Where are the electrons of Pa¹³⁺?

The protactinium ion Pa¹³⁺ has 78 electrons and a fixed nucleus, with H = Σᵢ(−½∇ᵢ² − 91/rᵢ) + W (continuum, nonrelativistic, atomic units), where W sums 1/rᵢⱼ over 3003 pairs. Let n count the electrons within R of the nucleus. Bound ⟨n⟩ in an exact ground state, of energy E, for R = 0.022, 0.075, 0.2, 0.57 and 1.3 bohr.

Bounds are rounded outwards (lower ones down, upper ones up). The gap and percentages come from the printed numbers.

The Hartree–Fock determinant [Xe] 4f¹⁴ 5d¹⁰ ¹S gives E ≤ −24966. So for any number t, a lower bound L on H + tn gives, in the ground state, t⟨n⟩ ≥ L − E ≥ L + 24966. Smearing the 78 electrons to Gaussians of width s lowers their repulsion, and their difference from a screening charge (charges q shaped like exp(−r²/a²)) has a positive Coulomb energy. Dropping that square gives Onsager's inequality W ≥ Σᵢu(rᵢ) − D, with u(r) = maxₛ[Σq erf(r/√(a² + s²))/r − 1/(√(2π)s)] and D = ΣΣqq′/√(π(a² + a′²)). That leaves independent electrons, whose lowest levels we add up. At t = 0, (q, a) = (3.4, 0.022), (13.8, 0.08), (32.8, 0.24), (27.6, 0.62) gives D ≤ 9011.60 (the unrounded sum of self-energies near 210, 950, 1788, 490 and cross terms near 638, 522, 171, 2019, 687, 1536). At a few radii, with one term for each Gaussian and the smeared electron's self-energy last, adding the terms as rounded:

r | best s | u(r) | screened charge 91 − ru
0.01 | 0.012 | 145 + 192 + 154 + 50 − 33 = 508 | 85.9
0.03 | 0.017 | 99 + 182 + 153 + 50 − 23 = 461 | 77.2
0.1 | 0.036 | 34.0 + 123.2 + 144.3 + 49.7 − 11.1 = 340.1 | 57.0
0.3 | 0.084 | 11.3 + 46.0 + 98.9 + 46.2 − 4.7 = 197.7 | 31.7
1 | 0.31 | 3.40 + 13.80 + 32.79 + 26.46 − 1.29 = 75.16 | 15.8

Lower bounds on the filled levels of −½∇² − 91/r + u are 1s² −3648.10, 2s² −643.55, 2p⁶ −624.64, 3s² −169.61, 3p⁶ −159.95, 3d¹⁰ −141.40, 4s² −49.40, 4p⁶ −44.85, 4d¹⁰ −36.24, 4f¹⁴ −24.28, 5s² −17.00, 5p⁶ −15.18, 5d¹⁰ −11.91, so E ≥ −16358.46 − 9011.60 ≥ −25371. That gap, 405 or 1.6% of the upper bound's size, gets divided by t, so t can't be small, while a large t distorts the atom.

The term tn is a barrier of radius R for t > 0, which bounds the count from below, and a well for t < 0, which bounds it from above. The screening is refitted each time. The table has the best t tried from a round series, and, if that gives information, a smaller and a larger one.

R | t | L | count
0.022 | 1000 | −23483 | ≥ 1.4
0.022 | 2000 | −21829 | ≥ 1.5
0.022 | 5000 | −18710 | ≥ 1.2
0.022 | −700 | −26838 | ≤ 2.7
0.022 | −1500 | −28687 | ≤ 2.5
0.022 | −3000 | −32830 | ≤ 2.7
0.075 | 150 | −23926 | ≥ 6.9
0.075 | 300 | −22607 | ≥ 7.8
0.075 | 700 | −19841 | ≥ 7.3
0.075 | −150 | −26952 | ≤ 13.3
0.075 | −300 | −28692 | ≤ 12.5
0.075 | −700 | −34253 | ≤ 13.3
0.2 | 70 | −23479 | ≥ 21.2
0.2 | 150 | −21585 | ≥ 22.5
0.2 | 300 | −19183 | ≥ 19.2
0.2 | −50 | −26858 | ≤ 37.9
0.2 | −100 | −28502 | ≤ 35.4
0.2 | −200 | −32300 | ≤ 36.7
0.57 | 20 | −24197 | ≥ 38.4
0.57 | 50 | −22689 | ≥ 45.5
0.57 | 100 | −20898 | ≥ 40.6
0.57 | −30 | −27279 | ≤ 77.1
0.57 | −70 | −30141 | ≤ 74.0
0.57 | −150 | −36261 | ≤ 75.3
1.3 | 20 | −23964 | ≥ 50.1
1.3 | 50 | −22240 | ≥ 54.5
1.3 | 100 | −20096 | ≥ 48.7
1.3 | −700 | −79958 | ≤ 78.6 (no information)

For the barrier of height 300 and radius 0.075, (q, a) = (3.2, 0.022), (13.4, 0.09), (34.5, 0.25), (26.7, 0.66) gives D ≤ 8518.58 and, per electron, the lower bounds 1s² −3383.54, 2s² −500.47, 2p⁶ −441.42, 3s² −146.21, 3p⁶ −135.49, 3d¹⁰ −130.05, 4s² −44.29, 4p⁶ −40.05, 4d¹⁰ −33.48, 4f¹⁴ −26.61, 5s² −15.74, 5p⁶ −14.07, 5d¹⁰ −11.31, so H + tn ≥ −14087.62 − 8518.58 ≥ −22607. Hence ⟨n⟩ ≥ (−22607 + 24966)/300 ≥ 7.8.

For the well of depth 300 and radius 0.075, (q, a) = (2.9, 0.02), (15.4, 0.068), (31, 0.23), (28.5, 0.58) gives D ≤ 9787.63 and, per electron, the lower bounds 1s² −3901.83, 2p⁶ −836.28, 2s² −820.09, 3s² −182.41, 3d¹⁰ −171.74, 3p⁶ −171.10, 4s² −50.80, 4p⁶ −45.97, 4d¹⁰ −41.77, 4f¹⁴ −20.59, 5s² −16.90, 5p⁶ −15.02, 5d¹⁰ −12.67, so H + tn ≥ −18904.34 − 9787.63 ≥ −28692. Hence ⟨n⟩ ≤ (−28692 + 24966)/(−300) ≤ 12.5.

Taking the best rows, and that the count lies between 0 and 78:

R | subshells with ⟨r⟩ < R | determinant's count | certified count | enclosed charge 91 − ⟨n⟩
0.022 | 1s | 2.0 | 1.5 to 2.5 | 88.5 to 89.5
0.075 | 1s 2s 2p | 10.0 | 7.8 to 12.5 | 78.5 to 83.2
0.2 | 1s 2s 2p 3s 3p 3d | 28.1 | 22.5 to 35.4 | 55.6 to 68.5
0.57 | 1s 2s 2p 3s 3p 3d 4s 4p 4d 4f | 60.0 | 45.5 to 74.0 | 17.0 to 45.5
1.3 | 1s 2s 2p 3s 3p 3d 4s 4p 4d 4f 5s 5p 5d | 77.0 | 54.5 to 78.0 | 13.0 to 36.5

The intervals span 50%, 47%, 46%, 48% and 31% of the determinant's counts. On average at most 23.5 electrons lie beyond 1.3 bohr.